Euler–Rayleigh sums for a finite-range well in three dimensions

(a) A particle in three dimensions has H = p² − λv, with ħ = 1, v = 2 − r² for r < 1 and v = 0 beyond. Enclose the coupling λ₁ above which it has a negative level with angular momentum ℓ = 2. Also bound the next such coupling λ₂ with the same symmetry.
(b) As in (a), with ℓ = 3.

Bounds are rounded outwards (lower ones down, upper ones up). Gaps and percentages come from the rounded numbers as printed.

(a) Writing ψ = r²Yf(r), with Y a spherical harmonic, makes f a radial function in 7 dimensions, with ∇²f = f″ + 6f′/r and weight r⁶. At zero energy f ∝ 1/r⁵ outside, so f′(1) = −5f(1). The regular solution of −∇²f = λvf is Σ(−λ)ᵏfₖ, with f₀ = 1, and each rⁿ in vfₖ puts rⁿ⁺²/((n + 2)(n + 7)) into fₖ₊₁. With cₖ = fₖ(1) + fₖ′(1)/5, Σ(−λ)ᵏcₖ is entire of order ½ and equals Π(1 − λ/λⱼ). Newton's identities give sₖ = Σλⱼ⁻ᵏ, and sₖ^(−1/k) < λ₁ < sₖ₋₁/sₖ.

Order 1:
  f₁ = r²/7 − r⁴/36
  c₁ = 1/5 − 1/20 = 3/20
  s₁ = c₁ = 3/20
so λ₁ ≥ 6.66.

Order 2:
  f₂ = r⁴/126 − 25r⁶/8316 + r⁸/3744
  c₂ = 1/70 − 5/756 + 1/1440 = 253/30240
  s₂ = c₁s₁ − 2c₂ = 9/400 − 253/15120 = 109/18900
so λ₁ ≥ 13.1 and λ₁ ≤ 26.1.

Order 3:
  f₃ = r⁶/4158 − 29r⁸/216216 + 1531r¹⁰/64864800 − r¹²/763776
  c₃ = 1/1890 − 29/83160 + 1531/21621600 − 1/224640 = 2371/9609600
  s₃ = c₁s₂ − c₂s₁ + 3c₃ = 109/126000 − 253/201600 + 2371/3203200 = 263/750750
so λ₁ ≥ 14.18 and λ₁ ≤ 16.47.

So 14.18 ≤ λ₁ ≤ 16.47, a gap of 16% of λ₁ itself. Numerically (uncertified) λ₁ ≈ 14.479. On the same scale the lower bounds 6.66, 13.10 and 14.18 miss it by 54%, 9.5% and 2.1%, and the upper bounds 26.10 and 16.47 by 80% and 14%.

Removing the first term from s₂, which works best, gives λ₂ ≥ (109/18900 − 1/16.47²)^(−1/2) ≥ 21.9, against about 38.5 (uncertified).

(b) Writing ψ = r³Yf(r), with Y a spherical harmonic, makes f a radial function in 9 dimensions, with ∇²f = f″ + 8f′/r and weight r⁸. At zero energy f ∝ 1/r⁷ outside, so f′(1) = −7f(1). The regular solution of −∇²f = λvf is Σ(−λ)ᵏfₖ, with f₀ = 1, and each rⁿ in vfₖ puts rⁿ⁺²/((n + 2)(n + 9)) into fₖ₊₁. With cₖ = fₖ(1) + fₖ′(1)/7, Σ(−λ)ᵏcₖ is entire of order ½ and equals Π(1 − λ/λⱼ).

Order 1:
  f₁ = r²/9 − r⁴/44
  c₁ = 1/7 − 1/28 = 3/28
  s₁ = c₁ = 3/28
so λ₁ ≥ 9.3.

Order 2:
  f₂ = r⁴/198 − 31r⁶/15444 + r⁸/5280
  c₂ = 1/126 − 31/8316 + 1/2464 = 307/66528
  s₂ = c₁s₁ − 2c₂ = 9/784 − 307/33264 = 131/58212
so λ₁ ≥ 21 and λ₁ ≤ 47.7.

Order 3:
  f₃ = r⁶/7722 − 7r⁸/92664 + 67r¹⁰/4773600 − r¹²/1203840
  c₃ = 1/4158 − 5/30888 + 67/1965600 − 1/443520 = 9553/86486400
  s₃ = c₁s₂ − c₂s₁ + 3c₃ = 131/543312 − 307/620928 + 9553/28828800 = 1723/22072050
so λ₁ ≥ 23.39 and λ₁ ≤ 28.83.

So 23.39 ≤ λ₁ ≤ 28.83, a gap of 22% of λ₁ itself. Numerically (uncertified) λ₁ ≈ 24.246. On the same scale the lower bounds 9.30, 21.00 and 23.39 miss it by 62%, 13% and 3.5%, and the upper bounds 47.70 and 28.83 by 97% and 19%.

Removing the first term from s₂, which works best, gives λ₂ ≥ (131/58212 − 1/28.83²)^(−1/2) ≥ 30.9, against about 54.1 (uncertified).